Two spinless fermions in a double well, in one dimension

Two spinless fermions (ħ = m = 1) move in the continuum on the whole line, in the potential v(x) = −2/cosh²(x + 1) − 2/cosh²(x − 1). They have the softened dipolar repulsion w(r) = 1/(r² + 0.5625)^(3/2). E is the lowest level, and E′ the second level.

Bounds, including those on v, orbital energies and Onsager's cost, are rounded outwards (lower ones down, upper ones up). Gaps come from the printed numbers.

Cutting the line at ±17 with Neumann conditions can only lower E, and v ≥ −0.001 outside. With one or two particles out there, their repulsion dropped and the rest bounded as below, the energy is at least −1.696 − 0.001 = −1.697 or −2 × 0.001 = −0.002. So a lower bound for |x| < 17 holds on the whole line, up to −1.697.

Inside the cuts, orbitals 1 to 8 have energies of at least −1.696, −1.118, −0.261, 0.002, 0.006, 0.030, 0.053, 0.099. Dropping w gives E ≥ −1.696 − 1.118 = −2.814.

Onsager: w is positive definite, so the two particles with countercharges 0.6 and 0.6 at −1 and 1 have energy ≥ 0, self-terms included. In place of their repulsion, v gains 0.6w(|x + 1|) + 0.6w(|x − 1|), at a cost of ½(2 + 0.6² + 0.6²)w(0) + 0.36w(2) ≤ 3.261. The new levels inside the cuts give E ≥ −0.731 − 0.260 − 3.261 = −4.252, worse than dropping w.

A preliminary trial state gives E ≤ −2.61. Bazley's inequality w ≥ P[P(w + c)⁻¹P]⁻¹P − c holds for any projection P and shift c > 0. If P keeps the orbital products with energy under the cutoff −2.61 + c, all others stay at or above −2.61, and a finite matrix gives the bound. For the orbitals (1,2) alone, ⟨w⟩ ≈ 0.663 − 0.439 ≈ 0.224 would become 1/1.150 − 0.7 ≈ 0.170 at c = 0.7. The cutoff −1.91 keeps (1,2) and (1,3), where 1/(w + 0.7) ≈ [[1.150, 0], [0, 1.160]]. From unrounded entries and orbital energies, H becomes [[−2.643, 0], [0, −1.793]], which gives −2.643. The best trial state's main configurations in the first eight orbitals have these uncertified weights.
orbitals | energy | in that matrix's lowest state | in the best trial state (hard-wall orbitals)
(1,2) | −1.696 − 1.118 = −2.814 | 1.0000 | 0.9861
(2,3) | −1.118 − 0.261 = −1.379 | left out | 0.0088
(1,6) | −1.696 + 0.030 = −1.666 | left out | 0.0005
(1,8) | −1.696 + 0.099 = −1.597 | left out | 0.0005
(1,4) | −1.696 + 0.002 = −1.694 | left out | 0.0003
all others | – | under 0.0005 | 0.0038

Rayleigh–Ritz with walls at ±17 gives upper bounds, and gaps are relative to w's effect, 0.197.
c | cutoff | Neumann states | lower | upper | gap | time
0.7 | −1.91 | 2 | −2.643 | −2.588 | 28% | 70 ms
1 | −1.61 | 6 | −2.634 | −2.589 | 23% | 70 ms
2 | −0.61 | 28 | −2.623 | −2.609 | 7.1% | 70 ms
3 | 0.39 | 80 | −2.6195 | −2.6125 | 3.6% | 90 ms
7 | 4.39 | 450 | −2.6173 | −2.6161 | 0.61% | 0.46 s
15 | 12.39 | 1192 | −2.61695 | −2.61684 | 0.056% | 3.5 s
With fewer states, Neumann cuts at ±2 give −2.998 inside and −2.659 outside, and walls there give −2.023. Neumann cuts at ±4 give −2.620 inside and −1.717 outside, and walls there give −2.614. Altogether −2.61695 ≤ E ≤ −2.61684.

The same method encloses the other state.
state | bound without w (inside the cuts) | main orbitals and weight | lower | upper | minus E
second level | −1.957 | (1,3), 92% | −1.781213 | −1.781122 | [0.835627, 0.835828]

Other repulsions give:
w | E | E′ − E
0.1/(r² + 0.5625)^(3/2) | [−2.79046, −2.79043] | [0.85718, 0.85725]
0.25/(r² + 0.5625)^(3/2) | [−2.75855, −2.75841] | [0.85591, 0.85619]
0.5/(r² + 0.5625)^(3/2) | [−2.70829, −2.70786] | [0.85148, 0.85231]
1.5/(r² + 0.5625)^(3/2) | [−2.5367, −2.5350] | [0.80781, 0.81048]